Forces and potentials from energy bounds for ¹A₁, ³A₁ and ³B₂ in LiHe₂H⁶⁺ (75° rhombus, R = 1.25 bohr)

Two electrons move in the continuum around fixed nuclei: He(1), Li, He(2) and H go round a rhombus of side R, whose angle at He(1) is 75°, where R = 1.25. In atomic units Ĥ = h₁ + h₂ + 1/r₁₂, with h = −∇²/2 − 2/r_He(1) − 3/r_Li − 2/r_He(2) − 1/r_H. Energies omit the nuclear repulsion, 2·2/1.25 + 2·6/1.25 + 3/1.522 + 4/1.983 ≈ 16.788. The point group is C2v, with He(1) at (0, 0.99, −0.19), Li at (0, 0, 0.57), He(2) at (0, −0.99, −0.19) and H at (0, 0, −0.95). In each of the sectors ¹A₁ (totally symmetric), ³A₁ and ³B₂ (transforming like y), the levels are E₀ ≤ E₁ ≤ …, with each multiplet counted once. What does an enclosure of E₀ prove about the exact state?

Bounds are rounded outwards (lower ones and ρ down, upper ones up), and the factor 2λ + 2c − s is rounded up. Relative widths come from the printed numbers.

Certified lower bounds on the levels of h include −8.503 (1a₁), −6.020 (2a₁), −5.995 (1b₂), −4.266 (3a₁), −3.583 (4a₁) and −3.466 (2b₂). Their sums bound the levels of Ĥ, as the repulsion is positive. Bazley's projection, 1/r₁₂ ≥ (Q r₁₂ Q)⁻¹ with Q spanned by the pairs of 39 orbitals, restores part of it:

sector | some low configurations without repulsion | Bazley's E₀ ≥ | Bazley's E₁ ≥
¹A₁ | (1a₁)² −17.006, 1a₁ 2a₁ −14.523, 1a₁ 3a₁ −12.769 | −15.530 | −13.425
³A₁ | 1a₁ 2a₁ −14.523, 1a₁ 3a₁ −12.769, 1a₁ 4a₁ −12.086 | −13.733 | −12.067
³B₂ | 1a₁ 1b₂ −14.498, 2a₁ 1b₂ −12.015, 1a₁ 2b₂ −11.969 | −13.720 | −11.380

A normalized ψ of K correlated Gaussians has λ = ⟨Ĥ⟩ and r = (Ĥ − λ)ψ. Even with half its kinetic energy, h is certified to stay above −14.3. So with T the electrons' kinetic energy and any s > 0, Ĥ + c ≥ (T + s)/2 for c = 28.6 + s/2. Given ρ ≤ E₁ and μ ≥ ⟨r|(Ĥ + c)⁻¹|r⟩, the weighted Temple inequality bounds λ − E₀ by ε = μ(ρ + c)/(ρ − λ). Where Bazley's bound on E₀ is closer, ε is the distance to that. The part χ of ψ orthogonal to the exact state lies above ρ and has ⟨χ|Ĥ − E₀|χ⟩ ≤ ε, so ‖χ‖² ≤ b = ε/(ρ − λ) and ⟨χ|T|χ⟩ ≤ τ = 2ε + (2λ + 2c − s)b. By hydrogen's inequality ⟨χ|1/r|χ⟩ ≤ ‖χ‖‖∇χ‖, its 1/r₁₂ is at most √(bτ), and its Σ1/r over both electrons twice that. For an operator A ≥ 0, √⟨A⟩ obeys the triangle inequality, so the exact mean lies between the two values (√⟨ψ|A|ψ⟩ ± √⟨χ|A|χ⟩)², once the larger is divided by 1 − b. Each step is rounded outwards, with μ covering the rounding of λ, and each ± has one more unit in its last digit for the rounding of the root before it.

¹A₁ has ρ = −13.425, s = 5 and c = 31.1. Some smaller bases give:

K | λ | μ | ε | b | τ | √(T in ψ) ± √τ | exact T
32 | −15.4248 | 0.00413 | 0.0366 | 0.0184 | 0.559 | 2.597 ± 0.749 | [3.4, 11.5]
64 | −15.42625 | 0.000527 | 0.00466 | 0.00233 | 0.0708 | 2.597 ± 0.268 | [5.4, 8.3]
128 | −15.426441 | 5.43×10⁻⁵ | 0.000480 | 0.000240 | 0.00729 | 2.5966 ± 0.0855 | [6.30, 7.20]

At K = 256 (53 s), λ = −15.4264591 and μ = 6.59×10⁻⁶. Rounding up, ε = 0.0000582, b = 0.0000582/2.0014591 = 2.91×10⁻⁵, τ = 2·0.0000582 + 26.35·2.91×10⁻⁵ = 0.000884 and √(bτ) = 0.000161.

A | mean in ψ | its root ± √(bound in χ) | exact mean | relative width
T | 6.74257 | 2.5966 ± 0.0299 | [6.58, 6.90] | 4.7%
1/r₁₂ | 1.40253 | 1.1843 ± 0.0128 | [1.372, 1.434] | 4.4%
Σ1/r_He(1) | 1.84770 | 1.3593 ± 0.0181 | [1.798, 1.898] | 5.4%
Σ1/r_Li | 4.88775 | 2.2108 ± 0.0181 | [4.80, 4.97] | 3.5%
Σ1/r_H | 1.51752 | 1.2319 ± 0.0181 | [1.473, 1.563] | 5.9%

³A₁ has ρ = −12.067, s = 5 and c = 31.1. Some smaller bases give:

K | λ | μ | ε | b | τ | √(T in ψ) ± √τ | exact T
32 | −13.7122 | 0.00607 | 0.0208 | 0.0127 | 0.420 | 2.731 ± 0.650 | [4.3, 11.6]
64 | −13.71449 | 0.000799 | 0.00924 | 0.00561 | 0.186 | 2.731 ± 0.433 | [5.2, 10.1]
128 | −13.71478 | 9.26×10⁻⁵ | 0.00107 | 0.000650 | 0.0215 | 2.731 ± 0.148 | [6.6, 8.3]

At K = 256 (50 s), λ = −13.714814 and μ = 1.42×10⁻⁵. Rounding up, ε = 0.000165, b = 0.000165/1.647814 = 0.000101, τ = 2·0.000165 + 29.78·0.000101 = 0.00334 and √(bτ) = 0.000581.

A | mean in ψ | its root ± √(bound in χ) | exact mean | relative width
T | 7.46033 | 2.7314 ± 0.0579 | [7.14, 7.79] | 8.7%
1/r₁₂ | 0.78063 | 0.8835 ± 0.0243 | [0.738, 0.825] | 11%
Σ1/r_He(1) | 2.03955 | 1.4281 ± 0.0342 | [1.94, 2.14] | 9.8%
Σ1/r_Li | 3.99818 | 1.9995 ± 0.0342 | [3.86, 4.14] | 7.0%
Σ1/r_H | 1.80304 | 1.3428 ± 0.0342 | [1.71, 1.90] | 11%

³B₂ has ρ = −11.38, s = 5 and c = 31.1. Some smaller bases give:

K | λ | μ | ε | b | τ | √(T in ψ) ± √τ | exact T
32 | −13.6993 | 0.00381 | 0.0207 | 0.00893 | 0.308 | 2.641 ± 0.556 | [4.3, 10.4]
64 | −13.70080 | 0.000489 | 0.00416 | 0.00180 | 0.0620 | 2.641 ± 0.250 | [5.7, 8.4]
128 | −13.700971 | 6.09×10⁻⁵ | 0.000518 | 0.000224 | 0.00772 | 2.6415 ± 0.0880 | [6.52, 7.46]

At K = 256 (43 s), λ = −13.7009920 and μ = 7.75×10⁻⁶. Rounding up, ε = 0.0000659, b = 0.0000659/2.3209920 = 2.84×10⁻⁵, τ = 2·0.0000659 + 29.80·2.84×10⁻⁵ = 0.000979 and √(bτ) = 0.000167.

A | mean in ψ | its root ± √(bound in χ) | exact mean | relative width
T | 6.97737 | 2.6415 ± 0.0314 | [6.81, 7.15] | 4.9%
1/r₁₂ | 0.76773 | 0.8762 ± 0.0131 | [0.744, 0.791] | 6.1%
Σ1/r_He(1) | 2.29026 | 1.5134 ± 0.0184 | [2.23, 2.35] | 5.2%
Σ1/r_Li | 3.59222 | 1.8953 ± 0.0184 | [3.52, 3.67] | 4.2%
Σ1/r_H | 1.50840 | 1.2282 ± 0.0184 | [1.463, 1.555] | 6.1%

The total energy E is E₀ ∈ [λ − ε, λ] plus the centres' own [16.7879, 16.7880]. The virial theorem gives the force on a uniform stretch, −R dE/dR = E + ⟨T⟩:

state | E | E + ⟨T⟩ | dE/dR | the frame tends to
¹A₁ | [1.3613, 1.3616] | [7.9413, 8.2616] | [−6.61, −6.35] | expand
³A₁ | [3.0729, 3.0732] | [10.2129, 10.8632] | [−8.70, −8.17] | expand
³B₂ | [3.0868, 3.0871] | [9.8968, 10.2371] | [−8.19, −7.91] | expand

The exact means are ordered (with chains of overlapping ones in braces) as follows.
T: {¹A₁, ³B₂, ³A₁}, where ¹A₁ lies below ³A₁
1/r₁₂: {³A₁, ³B₂} < ¹A₁
Σ1/r_He(1): ¹A₁ < ³A₁ < ³B₂
Σ1/r_Li: ³B₂ < ³A₁ < ¹A₁
Σ1/r_H: {³B₂, ¹A₁} < ³A₁